Ground-state phase diagram of the hard-core lattice gas on the triangular lattice

The infinite triangular lattice consists of the integer points (x, y), with metric R² = x² + xy + y². Each site has an occupation n = 0 or 1, and H = Σ V nᵢnⱼ − Σ μ nᵢ, counting each pair once, with couplings labelled by symmetry class. No two particles may form a pair of class 1, 2, 3 or 4.

class | R² | example | pairs per site
1 | 1 | (0,0) to (1,0) | 3
2 | 3 | (0,0) to (1,1) | 3
3 | 4 | (0,0) to (2,0) | 3
4 | 7 | (0,0) to (2,1) | 6
5 | 9 | (0,0) to (3,0) | 3
7 | 13 | (0,0) to (3,1) | 6

Bound the ground-state energy per site, E₀, for all real V₅, V₇ and μ.

With spatial averages θ = ⟨n⟩ and P = ⟨nᵢnⱼ⟩, the energy per site is E = −μθ + 3V₅P₅ + 6V₇P₇. An inequality that holds in every state of a small cluster can be averaged over all the cluster's symmetry images. That makes it a linear constraint on these moments in any configuration, periodic or not. Below, a, b, c, … are the values on a cluster's sites, in order, and brackets give the classes of their pairs.

On the 4-site cluster a (1,−1), b (−3,0), c (0,0), d (0,1) [ac, ad, cd excluded; bc in class 5; ab, bd in 7], the integer N = a−b+c+d has ⟨N⟩ = 2θ and ⟨N²⟩ = 4θ − 2P₅ − 4P₇, so N(N−1) ≥ 0 gives L₁ = θ − P₅ − 2P₇ ≥ 0.
On the 15-site cluster a (0,−1), b (1,−1), c (2,−1), d (3,−1), e (−1,0), f (0,0), g (1,0), k (2,0), l (−1,1), m (0,1), o (1,1), p (2,1), r (−1,2), s (0,2), t (1,2), add these lines, whose means follow the arrows:
  d − (a + b + c + f + g + k + l + m + o + p + r + s + t) → −12θ
  as + bt + cr + lp − ds → 3P₅
  at − dr − 2de → −2P₇
  ap − dl → 0, in a further class 6, with R² = 12
Over 31 allowed states the least sum is −1, so L₂ = 1 − 12θ + 3P₅ − 2P₇ ≥ 0.

These, with the obvious P₅ ≥ 0 and P₇ ≥ 0, enclose a polytope with 4 vertices. As E is linear, its least value at a vertex bounds E₀ from below.

vertex | k with Lₖ = 0 | θ | P₅ | P₇ | E
I | 1 | 0 | 0 | 0 | 0
II | 1, 2 | 1/9 | 1/9 | 0 | (3V₅ − μ)/9
III | 2 | 1/12 | 0 | 0 | −μ/12
IV | 1, 2 | 1/13 | 0 | 1/26 | (3V₇ − μ)/13

Periodic structures realize these:
I: the empty lattice.
II: particles only at (0,0), with periods (3,0), (0,3) (9-site 3×3 cell).
III: particles only at (0,0), with periods (2,2), (−2,4) (12-site 2√3×2√3 cell).
IV: particles only where 3x − y ≡ 0 mod 13 (13-site √13×√13 cell).

As all 4 are realized, the bound is always exact. A realized vertex is a ground state wherever no adjacent vertex (in brackets) is lower:
I: 3V₅ ≥ μ (II), μ ≤ 0 (III), 3V₇ ≥ μ (IV).
II: μ ≥ 3V₅ (I), μ ≥ 12V₅ (III), 27V₇ + 4μ ≥ 39V₅ (IV).
III: μ ≥ 0 (I), 12V₅ ≥ μ (II), 36V₇ + μ ≥ 0 (IV).
IV: μ ≥ 3V₇ (I), 39V₅ ≥ 27V₇ + 4μ (II), 36V₇ + μ ≤ 0 (III).

The last table starts from the box in which each moment has its own range, and admits the Lₖ by cluster size. It counts the region's vertices and those that a structure realizes. The searches whose results were kept took 0.09 s, with candidate clusters and inequalities already listed.

inequalities | vertices | realized | relative volume
none | 8 | 1 | 16800
up to 4 sites | 4 | 1 | 1400
up to 15 sites | 4 | 4 | 1.00